Two-photon Rabi model: can a converged truncation be trusted?

A doublet (σz = ±1, σ₊ = σ₋† = |↑⟩⟨↓|) couples to an untruncated oscillator a. In units of a's quantum,
H = a†a + 6σz + 0.45(a² + a†²)(σ₊ + σ₋).
Among the states that H connects to |1,↓⟩ (one quantum), the lowest level seems to settle when a few are kept. Is that plateau the sector's ground energy?

Bounds are rounded outwards (lower ones down, upper ones up). Gaps and percentages come from the printed numbers, and the percentage for the plateau is rounded up.

a²σ₊ annihilates |1,↓⟩, and a†²σ₊ and a†²σ₋ alternately generate |1,↓⟩, |3,↑⟩, |5,↓⟩, |7,↑⟩, |9,↓⟩, …. In this chain d(n) = ⟨n|H|n⟩ and β(n) = ⟨n−1|H|n⟩², counting sites from 0.
|4j+1,↓⟩: d(2j) = (4j+1) − 6 = 4j − 5, β(2j) = 0.2025(4j+1)(4j).
|4j+3,↑⟩: d(2j+1) = (4j+3) + 6 = 4j + 9, β(2j+1) = 0.2025(4j+3)(4j+2).
Thus d = −5, 9, −1, 13, 3, 17, 7, 21, … and β = 0, 1.215, 4.05, 8.505, 14.58, 22.275, 31.59, 42.525, ….

Cut after sites 1, 2, 3, 4, 6 and 8, the chain gives the upper bounds −5.08625429, −5.09272568, −5.09363472, −5.09375111, −5.09377317 and −5.09377384.

Further along, a flat wave of alternating sign has about this energy:
n | (d(n) + d(n+1))/2 | β(n+1) | β(n+2) | mean d minus both √β
2 | 6 | 8.505 | 14.58 | −0.735
4 | 10 | 22.275 | 31.59 | −0.340
10 | 22 | 102.465 | 121.5 | 0.855
20 | 42 | 365.715 | 400.95 | 2.85
40 | 82 | 1378.215 | 1445.85 | 6.85
100 | 202 | 8303.715 | 8468.55 | 18.9
200 | 402 | 32806.215 | 33133.05 | 38.9
400 | 802 | 130411.215 | 131062.05 | 78.9

For any weight q > 0, a link can lower the energy by at most qψ(n)² + (β/q)ψ(n−1)², by a completed square. So H ≥ diag R, with R(n) = d(n) − q(n) − β(n+1)/q(n+1) and q(0) = 0. The weights q(2j) = 0.45(4j+1) and q(2j+1) = 0.5(4j+3) give, for n ≥ 1,
R(2j) = 4j − 5 − 0.45(4j+1) − 0.405(4j+2) = 0.58j − 6.26,
R(2j+1) = 4j + 9 − 0.5(4j+3) − 0.45(4j+4) = 0.2j + 5.7.
So the lowest energy is E ≥ R(0) = −5.81.

Now keep up to 8 sites exact. Beyond site 7, R(n) ≥ R(8) = −3.94 ≥ x = −5.09379, so there the pivots of H − x, eliminated inwards by p(n) = d(n) − x − β(n+1)/p(n+1), are at least q(n). From q(8) = 7.65, rounding down:
p(7): 26.09379 − 55.08/7.65 → 18.89379
p(6): 12.09379 − 42.525/18.89379 → 9.84305
p(5): 22.09379 − 31.59/9.84305 → 18.88441
p(4): 8.09379 − 22.275/18.88441 → 6.91424
p(3): 18.09379 − 14.58/6.91424 → 15.98509
p(2): 4.09379 − 8.505/15.98509 → 3.56173
p(1): 14.09379 − 4.05/3.56173 → 12.9567
p(0): 0.09379 − 1.215/12.9567 → 0.00001
All are positive, so E ≥ −5.09379. Each row below is a separate certificate, whose pivots keep more digits than the worked ones. With S = d(0) − E ≈ 0.0938:
last site kept | lower (pivots) | upper (chain cut there) | gap/S | time
1 | −5.68 (tail) | −5.08 | 6.4 | 4 ms
2 | −5.104 | −5.092 | 0.13 | 3 ms
3 | −5.1000 (tail) | −5.0936 | 0.068 | 3 ms
4 | −5.09391 | −5.09375 | 0.0017 | 3 ms
6 | −5.0937768 | −5.0937731 | 3.9e-5 | 5 ms
7 | −5.09377402 | −5.09377373 | 3.1e-6 | 6 ms
(tail): set by the least R further out.

So the plateau is the lowest level, to within 0.0002% of S. The last trial state peaks on site 0, |1,↓⟩, with ⟨a†a⟩ ≈ 1.02 and ⟨σz⟩ ≈ −0.986 (uncertified). The first bound is short by 764% of S.